Bose–Bose mixture on the two-leg ladder at filling 1/2 + 1/2

Each site of the infinite two-leg ladder holds any number of bosons a and b, with n = n_a + n_b. A site has 2 leg bonds and 1 rung bond.
H = −Σ_leg K_ij − Σ_rung K_ij + Σ u_i, with K_ij = a_i†a_j + b_i†b_j + h.c. and u = 8n_a(n_a − 1) + 8n_b(n_b − 1) − 4n_a n_b.
Bound e, the lowest energy per site at mean density ⟨n_a⟩ = 1/2 and ⟨n_b⟩ = 1/2.

Bounds and percentage ranges are rounded outwards (lower ends down, upper ends up). Gaps and other percentages come from the printed numbers.

Anderson's bound writes H as a sum of overlapping cluster Hamiltonians h, each at least its lowest level. A chemical potential handles the density: replacing u by v = u + 2n shifts e by 2. Each h conserves N = Σ n, so small N can be diagonalized (levels at or near the minimum are rounded down, to certified floors). For the tail of large N, h is bounded by a sum of one-site floors, since ±K_ij ≤ n_i + n_j, and minimizing over the composition gives u ≥ 3n² − 8n. Of the coefficients of n_a and n_b, the lower is used for n.
A leg bond has h = −K₁₂ + (1/3)(v₁ + v₂). On |a, b⟩, |ab, 0⟩ (symmetrized) it is [4/3, −2; −2, 0]. For N = 0…5 the lowest levels, with their (N_a, N_b), are 0, −0.333 (1, 0), −1.4416 (1, 1), −1.023 (2, 1), −1.34 (2, 2), 1.747 (3, 2). For whole n the floor is n² − 3n ≥ 2n − 6 on each end, so h ≥ 2N − 12, which is at least 0 from N = 6 on.
A rung bond has the same h as a leg bond.
So e ≥ −2 − 1.4416 + 1/2 × (−1.4416) ≥ −4.163.

For the star of bonds around a site, let h be 0.59u + 1.65n_a + 1.58n_b at the centre, plus the mean of 0.27u + 0.96n_a + 0.8n_b − K over its 2 leg neighbours, plus 0.14u + 0.48n_a + 0.4n_b − 0.5K for its rung neighbour. For N = 0…7 the lowest levels, with their (N_a, N_b), are 0, −0.058 (0, 1), −0.457 (1, 1), −0.428 (1, 2), −0.5277 (2, 2), −0.363 (2, 3), −0.32 (3, 3), 0.17 (3, 4), and none is below 0.461 from there to N = 11. For whole n the floor is 1.77n² − 4.64n ≥ 1.7n − 5.6 on the centre, 0.405n² − 1.18n ≥ 1.7n − 5.04 on each of 2 tips and 0.42n² − 1.22n ≥ 1.7n − 4.98 on one tip, so h ≥ 1.7N − 20.66, which is at least −0.26 from N = 12 on. The stars add up to H with u replaced by u + 3.09n_a + 2.78n_b, so e ≥ −2.935 − 0.5277 ≥ −3.463.

Trial states bound e from above. The best Gutzwiller product of one-site states that was found has probabilities P(0), P(1), … ≈ 0.333, 0.348, 0.305, 0.014, <0.001, … with |⟨a⟩| = 0.57 and |⟨b⟩| = 0.57. From its unrounded amplitudes, on-site energy −1.0096 and hopping −1.9412 give e ≤ −2.950. Products of clusters of 2 sites, holding all the rung bonds, give −3.005. Matrix-product states of bond dimension 2, 4 and 8 give −3.050, −3.120 and −3.161.

In the table, a cluster's bonds first have equal weights within a class, each with its share of its ends. Then each u, n_a, n_b and bond gets its own weight. The chemical potential is optimized for every entry. Sectors up to the listed N (lower for a row's smaller clusters) are certified one by one, on symmetric states, which hold the lowest level by Perron–Frobenius. Gaps from the reweighted bounds to −3.161 are relative to T = 2.10, the size of the hopping energy in the matrix-product state.
clusters | sites | N ≤ | states in the largest sector | e ≥ (equal) | e ≥ (reweighted) | gap | seconds
bonds | 2, 2 | 18 | 50 | −4.163 | −4.163 | 48% | 1
pairs of adjacent bonds of one class + rung bonds | 3, 2 | 10 | 225 | −3.795 | −3.783 | 30% | 1
stars | 4 | 12 | 3656 | −3.470 | −3.463 | 14% | 5
4-rings | 4 | 12 | 1776 | −3.579 | −3.579 | 20% | 1

Once averaged over the lattice's symmetries, a state has the same ⟨n⟩, ⟨u⟩ and ⟨K⟩ throughout each class, and reweighting exploits that. The optimum of the equally weighted stars has these uncertified averages:
part | averages | its best share of the class's u or K
α: 1 site of degree 3 | ⟨n⟩ = 1.00, ⟨u⟩ = −1.04 | 0.59
β: 2 sites of degree 1 | ⟨n⟩ = 1.00, ⟨u⟩ = −1.21 | 0.27
γ: 1 site of degree 1 | ⟨n⟩ = 1.00, ⟨u⟩ = −1.21 | 0.14
2 leg bonds α–β | ⟨K⟩ = 1.56 | 1.00
1 rung bond α–γ | ⟨K⟩ = 1.56 | 1.00
After reweighting, ⟨u⟩ = −1.11 on sites, ⟨K⟩ = 1.57 on leg bonds and ⟨K⟩ = 1.57 on rung bonds. Leaving the weights of n or of u unoptimized gives −3.466 or −3.470. With all weights free, also making equivalent sites agree on every P(n) up to n = 4 gives −3.461. At the reweighted optimum (−3.463) the 4-site cluster has N = 4, and P(n) ≈ 0.333, 0.344, 0.314, 0.009, <0.001, … on a site of degree 3, against 0.334, 0.345, 0.309, 0.012, <0.001, … in the matrix-product state. Thus −3.461 ≤ e ≤ −3.161, and the Gutzwiller bound is too high by 10% to 25% of T.

With the hopping scaled by s, using reweighted pairs of adjacent bonds of one class + rung bonds:
s | e ≥ | Gutzwiller e ≤
1/4 | −2.170 | −1.999
1/2 | −2.606 | −2.132
3/4 | −3.167 | −2.496
5/4 | −4.426 | −3.460
3/2 | −5.085 | −4.008
2 | −6.429 | −5.189
As e is concave in s, the true hopping energy at s = 1 is at least (−6.429 + 3.161)/1 = −3.268 and at most (−3.161 + 2.17)/0.75 < −1.321.